A particle in a polyiamond of 31 triangles

·· ·· ▲A ▼B ▲C ·· ▲D ·· ·· ··
▼E ▲F ▼G ▲H ▼I ▲J ▼K ▲L ▼M ··
▲N ▼O ▲P ▼Q ▲R ▼S ▲T ▼U ▲V ▼W
·· ·· ▼X ▲Y ▼Z ▲a ▼b ·· ·· ··
·· ·· ·· ▼c ▲d ▼e ·· ·· ·· ··

These equilateral triangles of side 1 are joined along their common edges. Bound the lowest eigenvalue λ₁ of the continuum −∇² with hard walls. How much must be known about the higher levels?

Bounds are rounded outwards (lower ones down, upper ones up), and the tabulated levels μ are rounded down and Ritz values up. Gaps come from the printed bounds.

The area is 31√3/4, so Faber–Krahn gives λ₁ ≥ 1.353. Along the three lattice directions, chord lengths ℓ are at most (5, 4, 4) in J, R, S and T; (5, 4, 3) in F, G, H, I, K, L, O, P, Q and U; (4, 4, 3) in Y, Z, a and b. Each chord costs at least π²/ℓ², |∇ψ|² is 2/3 of the three squared derivatives' sum, and no triangle, listed or not, has a smaller Σ1/ℓ² than the first, so λ₁ ≥ (2π²/3)(1/25 + 1/16 + 1/16) ≥ 1.085.

Crouzeix–Raviart functions are linear on each triangle and match only at edge midpoints. Their lowest level μ obeys μu = 16u − 4s, where s sums u over the other edges of an edge's two triangles. By Collatz–Wielandt, the largest s/u for any positive u on the 37 inner edges bounds μ from below:

edge | u | s | s/u ≤
AB | 16 | 38 + 18 = 56 | 3.500
AG | 38 | 16 + 49 + 71 = 136 | 3.579
BC | 18 | 16 + 48 = 64 | 3.556
CI | 48 | 18 + 79 + 77 = 174 | 3.625
DK | 31 | 66 + 45 = 111 | 3.581
EF | 26 | 49 + 43 = 92 | 3.539
FG | 49 | 38 + 26 + 43 + 71 = 178 | 3.633
FO | 43 | 26 + 49 + 27 + 54 = 156 | 3.628
GH | 71 | 38 + 49 + 79 + 90 = 256 | 3.606
HI | 79 | 48 + 71 + 90 + 77 = 286 | 3.621
HQ | 90 | 71 + 79 + 79 + 96 = 325 | 3.612
IJ | 77 | 48 + 79 + 66 + 87 = 280 | 3.637
JK | 66 | 31 + 77 + 87 + 45 = 240 | 3.637
JS | 87 | 77 + 66 + 95 + 78 = 316 | 3.633
KL | 45 | 31 + 66 + 24 + 42 = 163 | 3.623
LM | 24 | 45 + 42 = 87 | 3.625
LU | 42 | 45 + 24 + 54 + 29 = 152 | 3.620
NO | 27 | 43 + 54 = 97 | 3.593
OP | 54 | 43 + 27 + 79 + 47 = 196 | 3.630
PQ | 79 | 90 + 54 + 47 + 96 = 287 | 3.633
PX | 47 | 54 + 79 + 37 = 170 | 3.618
QR | 96 | 90 + 79 + 95 + 84 = 348 | 3.625
RS | 95 | 87 + 96 + 84 + 78 = 345 | 3.632
RZ | 84 | 96 + 95 + 57 + 57 = 305 | 3.631
ST | 78 | 87 + 95 + 54 + 47 = 283 | 3.629
TU | 54 | 42 + 78 + 47 + 29 = 196 | 3.630
Tb | 47 | 78 + 54 + 37 = 169 | 3.596
UV | 29 | 42 + 54 + 8 = 104 | 3.587
VW | 8 | 29 | 3.625
XY | 37 | 47 + 57 + 29 = 133 | 3.595
YZ | 57 | 84 + 37 + 29 + 57 = 207 | 3.632
Yc | 29 | 37 + 57 + 11 = 105 | 3.621
Za | 57 | 84 + 57 + 37 + 29 = 207 | 3.632
ab | 37 | 47 + 57 + 29 = 133 | 3.595
ae | 29 | 57 + 37 + 11 = 105 | 3.621
cd | 11 | 29 + 11 = 40 | 3.637
de | 11 | 29 + 11 = 40 | 3.637

So μ ≥ 16 − 4×40/11 = 16/11, from IJ, JK, cd and de. Liu's bound 1/λ₁ ≤ 1/μ + (0.1893h)² allows for what such functions miss on triangles of side h. With h = 1 it gives λ₁ ≥ 1.382. From above, take a continuous piecewise linear ψ with these values on the lattice with h = 1/2, where dots lie on the wall:

             ·   ·   ·       ·
           ·   4   4   ·   ·   ·
 ·   ·   ·   6   9   8   ·   3   ·   ·   ·
   ·   3   8  13  15  12   9   6   2   ·
     ·   7  13  18  19  16  11   6   ·   ·   ·
   ·   3   9  16  20  19  15   8   3   0   ·
 ·   ·   ·   9  16  18  15   9   ·   ·   ·
           ·   8  13  13   8   ·
             ·   6   9   6   ·
               ·   3   3   ·
                 ·   ·   ·

With Σψ² = 5279 and Σψψ′ = 14066 over neighbouring pairs, λ₁ ≤ 32(15837 − 14066)/(15837 + 14066) ≤ 1.896. On finer meshes, the same two methods give:

h | edges | μ | lower | upper | gap/upper | time
1/2 | 167 | 1.668 | 1.643 | 1.886 | 13% | 20 ms
1/4 | 706 | 1.7248 | 1.718 | 1.803 | 4.7% | 30 ms
1/8 | 2900 | 1.746 | 1.744 | 1.775 | 1.7% | 80 ms
1/16 | 11752 | 1.754 | 1.753 | 1.766 | 0.74% | 0.7 s (also bounding λ₂ to λ₅)

The finest mesh also proves λ₂ ≥ ρ = 3.91. For a normalized trial state u of energy Λ < ρ and a field σ with div σ = −Λu, let η² = ∫|σ − ∇u|². Lehmann–Goerisch gives 1/λ₁ ≤ 1/Λ + ρη²/(Λ²(ρ − Λ)).

degree | triangles | η² | lower | upper Λ | gap/upper | time
2 | 124 | 0.021 | 1.737 | 1.775 | 2.1% | 20 ms
4 | 124 | 0.0050 | 1.7535 | 1.7626 | 0.52% | 30 ms
2 | 264, graded | 0.0030 | 1.7566 | 1.7621 | 0.31% | 30 ms
4 | 404, graded | 2.4×10⁻⁵ | 1.759377 | 1.7594211 | 0.0025% | 80 ms

Keep degree 4 without grading, whose lowest Ritz values are 1.7626, 3.929, 4.373 and 6.903. With n states, ρ must bound level n + 1 and exceed the n-th of these.

n | source of ρ | ρ | λ₁ ≥ | gap/1.7626
1 | two equal discs (Krahn–Szegő) | 2.70 | 1.748 | 0.83%
1 | h = 1/2 | 3.58 | 1.7527 | 0.56%
1 | h = 1/4 | 3.82 | 1.7533 | 0.53%
1 | h = 1/16 | 3.91 | 1.7535 | 0.52%
2 | h = 1/16 | 4.34 | 1.7541 | 0.48%
4 | h = 1/16 | 7.44 | 1.7559 | 0.38%